Two coupled potential curves

(a) A particle on the line with two internal states has H = −d²/dx² + [[V₁, C], [C, V₂]] (ħ²/2m = 1), with V₁ = x² + 4x, V₂ = 9x² − 6x and C = x. Enclose its lowest energy E₀.
(b) As in (a), with V₂ = 9x² − 6x + 1.

Bounds are rounded outwards (lower ones down, upper ones up). Gaps and percentages come from the rounded numbers as printed.

(a) Each channel obeys −d²/dx² ≥ W′ − W² with a W of its own. So with Uᵢ = Vᵢ + Wᵢ′ − Wᵢ², H ≥ E if U₁ > E and (U₁ − E)(U₂ − E) ≥ C² everywhere.

Take W₁ = W₂ = 2x/3 + 4/3, and E = −7/2. Then
  U₁ − E = 5x²/9 + 20x/9 + 43/18 = (5/9)(x + 2)² + 1/6
  U₂ − E = 77x²/9 − 70x/9 + 43/18
  (U₁ − E)(U₂ − E) − C² = 385x⁴/81 + 1190x³/81 + 94x²/27 − 1075x/81 + 1849/324 = (x + 2)²[(385/81)(x − 5/11)² + 161/594] + (1/2)(x − 1)² + 7/36
so E₀ ≥ −7/2 = −3.5.

Upper bound. Put exp(−a(x − bᵢ)²/2) in channel i, with overlap exp(−a(b₁ − b₂)²/4). For a = 1, b₁ = −2 and b₂ = −2, the channels' energies are 1/2 + 1/2 − 4 = −3 and 1/2 + 9/2 + 48 = 53, and their coupling is −2. So E₀ ≤ 25 − √(28² + 4) = 25 − 2√197 < −3.0713.

So −3.5000 ≤ E₀ ≤ −3.0713, a gap of 43% of the height above the lower adiabatic curve's minimum (1.00). Numerically (uncertified) E₀ ≈ −3.07403. On the same scale the lower bound misses it by 43%, and the upper by 0.27%.

(b) Take W₁ = W₂ = 4x/5 + 8/5, and E = −10/3. Then
  U₁ − E = 9x²/25 + 36x/25 + 118/75 = (9/25)(x + 2)² + 2/15
  U₂ − E = 209x²/25 − 214x/25 + 193/75
  (U₁ − E)(U₂ − E) − C² = 1881x⁴/625 + 5598x³/625 + 1412x²/1875 − 18304x/1875 + 22774/5625 = (x + 2)²[(1881/625)(x − 107/209)² + 701/313500] + (1/4)(x − 6/5)² + 118/225
so E₀ ≥ −10/3 > −3.334.

For a = 1, b₁ = −2 and b₂ = −2, the channels' energies are 1/2 + 1/2 − 4 = −3 and 1/2 + 9/2 + 49 = 54, and their coupling is −2. So E₀ ≤ 51/2 − √((57/2)² + 4) = 51/2 − √3265/2 < −3.070.

So −3.334 ≤ E₀ ≤ −3.070, a gap of 26% of the height above the lower adiabatic curve's minimum (1.00). Numerically (uncertified) E₀ ≈ −3.0724. On the same scale the lower bound misses it by 26%, and the upper by 0.24%.